Entropy of a four-state model with exclusions on the square lattice

Each site of the infinite square lattice is in one of the states a, b, c, d. Nearest neighbours may not form the pairs bc, bd, cc, cd or dd, in either order. All allowed configurations have weight 1. Bound κ = lim Z^(1/N), where Z sums these weights on a rectangle of N sites with free boundaries. The entropy per site is ln κ.

Bounds are rounded outwards (lower ones down, upper ones up), and the gaps between them come from the printed numbers.

Let λₙ and μₙ be the growth factors of Z per row on an open strip and on a cylinder, with rows of n sites. Building Z column by column instead uses a matrix S that is symmetric, because the weights are mirror symmetric. Rayleigh's principle for S, with half of a strip as trial vector, gives κ^(n−m) ≥ λₙ/λₘ for odd m < n, and tr Sⁿ gives κⁿ ≤ μₙ for even n (Calkin–Wilf).

Each growth factor is the top eigenvalue of a transfer matrix T. Rows equivalent under spatial symmetry or exchanging c with d form one class, as do those joined by a slash, which continue alike. Entry (i, j) sums the weights of all rows of class j that can follow one of class i. Rows that are forbidden, or that nothing can follow, are left out.

Strip of 1, on a, b, c: T = [1 1 2; 1 1 0; 1 0 0] has the characteristic factor x³ − 2x² − 2x + 2, so λ₁ ≈ 2.4812.
Strip of 2, on aa, ab, ac, bb: T = [1 2 4 1; 1 2 2 1; 1 1 2 0; 1 2 0 1] has the characteristic factor x³ − 6x² + 2x + 8, so λ₂ ≈ 5.3460. Closing it changes nothing, so μ₂ = λ₂.
Strip of 3, on aaa, aab, aac, aba, abb, aca, bab, bac, bbb, cac/cad: T = [1 2 4 1 2 2 1 4 1 4; 1 2 2 1 2 2 1 2 1 0; 1 1 2 1 1 2 0 0 0 0; 1 2 4 1 2 0 1 4 1 4; 1 2 2 1 2 0 1 2 1 0; 1 2 4 0 0 0 1 4 0 4; 1 2 0 1 2 2 1 0 1 0; 1 1 0 1 1 2 0 0 0 0; 1 2 0 1 2 0 1 0 1 0; 1 0 0 1 0 2 0 0 0 0] maps (59, 45, 28, 52, 38, 39, 36, 23, 29, 16) to (688, 522, 328, 610, 444, 453, 420, 272, 342, 189), so 522/45 ≤ λ₃ ≤ 272/23. Numerically, λ₃ ≈ 11.688.
Cylinder of 3, on aaa, aab, aac, abb, bbb: T = [1 3 6 3 1; 1 3 4 3 1; 1 2 4 1 0; 1 3 2 3 1; 1 3 0 3 1] has the characteristic factor x³ − 12x² + 16x + 32, so μ₃ ≈ 10.103.
Strip of 4, on aaaa, aaab, aaac, aaba, aabb, aaca, abab, abac, abba, abbb, acab, acac/acad, baab, baac, babb, bbac, bbbb, caac/caad: T = [1 2 4 2 2 4 2 4 1 2 4 8 1 4 2 4 1 4; 1 2 2 2 2 4 2 2 1 2 4 4 1 2 2 2 1 0; 1 1 2 2 1 4 1 2 1 1 2 4 0 0 0 0 0 0; 1 2 4 2 2 2 2 4 1 2 2 4 1 4 2 4 1 4; 1 2 2 2 2 2 2 2 1 2 2 0 1 2 2 2 1 0; 1 2 4 1 1 2 1 2 0 0 2 4 1 4 1 2 0 4; 1 2 2 2 2 2 2 2 1 2 2 4 1 2 2 2 1 0; 1 1 2 2 1 2 1 2 1 1 2 4 0 0 0 0 0 0; 1 2 4 2 2 0 2 4 1 2 0 0 1 4 2 4 1 4; 1 2 2 2 2 0 2 2 1 2 0 0 1 2 2 2 1 0; 1 2 2 1 1 2 1 2 0 0 2 4 1 2 1 2 0 0; 1 1 2 1 0 2 1 2 0 0 2 4 0 0 0 0 0 0; 1 2 0 2 2 4 2 0 1 2 4 0 1 0 2 0 1 0; 1 1 0 2 1 4 1 0 1 1 2 0 0 0 0 0 0 0; 1 2 0 2 2 2 2 0 1 2 2 0 1 0 2 0 1 0; 1 1 0 2 1 2 1 0 1 1 2 0 0 0 0 0 0 0; 1 2 0 2 2 0 2 0 1 2 0 0 1 0 2 0 1 0; 1 0 0 2 0 4 0 0 1 0 0 0 0 0 0 0 0 0] maps (40, 31, 20, 34, 26, 24, 28, 18, 29, 22, 20, 14, 24, 15, 20, 13, 17, 9) to (1020, 796, 512, 876, 652, 616, 708, 464, 732, 564, 510, 353, 608, 380, 520, 332, 432, 233), so 652/26 ≤ λ₄ ≤ 520/20. Numerically, λ₄ ≈ 25.533.
Cylinder of 4, on aaaa, aaab, aaac, aabb, abab, abac, abbb, acac/acad, bbbb: T = [1 4 8 4 2 8 4 8 1; 1 4 6 4 2 6 4 4 1; 1 3 6 2 1 4 1 4 0; 1 4 4 4 2 4 4 0 1; 1 4 4 4 2 4 4 4 1; 1 3 4 2 1 4 1 4 0; 1 4 2 4 2 2 4 0 1; 1 2 4 0 1 4 0 4 0; 1 4 0 4 2 0 4 0 1] maps (42, 35, 24, 28, 31, 22, 24, 17, 20) to (976, 816, 558, 656, 724, 510, 564, 395, 472), so 510/22 ≤ μ₄ ≤ 472/20. Numerically, μ₄ ≈ 23.309.

Each eigenvalue lies between a Rayleigh quotient and the largest ratio (Tv)ᵢ/vᵢ of a positive vector (Collatz–Wielandt), and what follows uses those enclosures unrounded, or the exact values. The table takes the best m, and gives the least gap so far in ln κ over the entropy, Δ ≈ 0.782 per site. The time at n = 5 includes finding μ₅.
n | m | κ ≥ | κ ≤ | gap/Δ | time
2 | 1 | 2.1545 | 2.3122 | 9.0% | <0.01 s
3 | 1 | 2.1704 | – | 8.1% | <0.01 s
4 | 3 | 2.1845 | 2.1973 | 0.75% | 0.01 s
5 | 3 | 2.1848 | – | 0.73% | 0.01 s
6 | 5 | 2.1852 | 2.1873 | 0.12% | 0.06 s
7 | 5 | 2.1852 | – | 0.12% | 0.05 s
8 | 7 | 2.18530 | 2.18574 | 0.026% | 2 s
9 | 7 | 2.18531 | – | 0.025% | 1 s

Parity matters here: λ₃/λ₂ = 2.18637 exceeds κ and μ₃^(1/3) = 2.162 is below κ.

Altogether 2.18531 ≤ κ ≤ 2.18574, so 0.78175 ≤ ln κ ≤ 0.78196. With activities exp(∓0.05) for state a, μ₈ gives κ ≤ 2.12173 and κ ≤ 2.25278. By convexity, with κ ≥ 2.18531, its share ρ of the sites obeys 0.590 ≤ ρ ≤ 0.609.